Four electrons on a ring with a barrier

Four electrons (ħ = m = 1) move in the continuum on a ring of circumference 4, with −2 ≤ x ≤ 2, in the potential v(x) = 0.2χ[−0.5, 0.5], where χ is 1 on its interval and 0 elsewhere. They have the softened Coulomb repulsion w(r) = 2/√(r² + 0.25) along the chord r = (4/π)|sin(πΔx/4)|. E is the lowest singlet without flux. What does a flux Φ of half a quantum do?

Bounds, including those on w and one-electron levels, are rounded outwards (lower ones down, upper ones up). Gaps come from the printed numbers.

The lowest one-electron levels are:
Φ | orbital | free wavenumber | energy to first order in v | certified at least
0 | 1 | 0 | 0 + 0.050 | 0.046
0 | 2, 3 | ±(1/2)π | 1.234 + 0.050 ± 0.032 | 1.251, 1.317
0 | 4, 5 | ±π | 4.935 + 0.050 ± 0 | 4.984, 4.985
0 | 6, 7 | ±(3/2)π | 11.103 + 0.050 ± 0.011 | 11.142, 11.164
½ | 1, 2 | ±(1/4)π | 0.308 + 0.050 ± 0.045 | 0.313, 0.400
½ | 3, 4 | ±(3/4)π | 2.776 + 0.050 ± 0.015 | 2.810, 2.842
Dropping w gives E ≥ 2 × 0.046 + 2 × 1.251 = 2.594, and w ≥ w(4/π) ≥ 1.462 for each of six pairs raises that to 11.366.

A preliminary trial state gives E ≤ 15.03. Bazley's inequality w ≥ P[P(w + c)⁻¹P]⁻¹P − c holds for any projection P and shift c > 0. If P keeps the orbital products with energy under the cutoff 15.03 + 6c, all others stay at or above 15.03, and a finite matrix gives the bound. Projected singly, the pairs in the orbitals (1,1,2,2), even or odd under exchange, would trade means for harmonic means:
pair | number | ⟨w⟩ | 1/⟨1/(w + 0.3)⟩ − 0.3
(1,1) even | 1 | 2.279 | 2.060
(1,2) odd | 3 | 2.276 − 0.550 ≈ 1.726 | 1.676
(1,2) even | 1 | 2.276 + 0.550 ≈ 2.826 | 2.617
(2,2) even | 1 | 2.371 | 2.088
First order is about 2.594 + 2.279 + 3 × 1.726 + 2.826 + 2.371 ≈ 15.248. The cutoff 16.83 keeps 69 singlets and gives 14.990. The best trial state's main configurations in the first eight orbitals have these uncertified weights.
orbitals | energy | in that matrix's lowest state | in the best trial state
(1,1,2,2) | 2 × 0.046 + 2 × 1.251 = 2.594 | 0.8658 | 0.8344
(1,1,3,3) | 2 × 0.046 + 2 × 1.317 = 2.726 | 0.1045 | 0.1347
(1,2,3,4) | 0.046 + 1.251 + 1.317 + 4.984 = 7.598 | 0.0154 | 0.0178
(2,2,3,3) | 2 × 1.251 + 2 × 1.317 = 5.136 | 0.0095 | 0.0077
(1,2,2,3) | 0.046 + 2 × 1.251 + 1.317 = 3.865 | 0.0015 | 0.0014
(1,1,2,7) | 2 × 0.046 + 1.251 + 11.164 = 12.507 | 0.0004 | 0.0005
(1,1,3,6) | 2 × 0.046 + 1.317 + 11.142 = 12.551 | 0.0004 | 0.0005
all others | – | 0.0025 | 0.0030

Rayleigh–Ritz gives upper bounds, and gaps are relative to w's effect, 12.4.
c | cutoff | states | lower | upper | gap | time
0.3 | 16.83 | 69 | 14.990 | 15.028 | 0.31% | 0.14 s
2 | 27.03 | 187 | 15.0178 | 15.0212 | 0.027% | 0.11 s
5 | 45.03 | 541 | 15.02032 | 15.02063 | 0.0025% | 0.30 s
10 | 75.03 | 1494 | 15.020555 | 15.020590 | 0.00028% | 1.8 s
At the fixed cutoff 45.03, c = 0.25 gives 15.01982, c = 2.5 gives 15.02017, c = 5 gives 15.02032 and c = 5.5 gives only the omitted states' 45.03 − 6 × 5.5 = 12.03. Altogether 15.020555 ≤ E ≤ 15.020590.

The same method encloses the other states.
state | bound without w | main orbitals and weight | lower | upper | minus E
lowest triplet at Φ = 0 | 2.660 | (1,1,2,3), 98% | 14.88109 | 14.88121 | [−0.139500, −0.139345]
lowest quintet at Φ = 0 | 7.598 | (1,2,3,4), over 99% | 19.1213109 | 19.1213180 | [4.1007209, 4.1007630]
lowest singlet at Φ = ½ | 1.426 | (1,1,2,2), 97% | 13.813074 | 13.813106 | [−1.207516, −1.207449]
lowest triplet at Φ = ½ | 3.836 | (1,1,2,3), 96% | 16.05517 | 16.05532 | [1.034580, 1.034765]
lowest quintet at Φ = ½ | 6.365 | (1,2,3,4), over 99% | 17.8884281 | 17.8884347 | [2.8678381, 2.8678797]
The flux lowers the ground state by between 1.067984 and 1.068136. The ground state is a triplet at Φ = 0 and a singlet at Φ = ½.

Other repulsions give:
w | ground state at Φ = 0 | at Φ = ½ | shift
0.2/√(r² + 0.25) | singlet [3.85803, 3.85805] | singlet [2.68146, 2.68148] | [−1.17659, −1.17655]
0.5/√(r² + 0.25) | singlet [5.74074, 5.74078] | singlet [4.55445, 4.55449] | [−1.18633, −1.18625]
1/√(r² + 0.25) | triplet [8.80460, 8.80493] | singlet [7.65880, 7.65890] | [−1.14613, −1.14570]
3/√(r² + 0.25) | triplet [20.9019, 20.9037] | singlet [19.90701, 19.90740] | [−0.99669, −0.99450]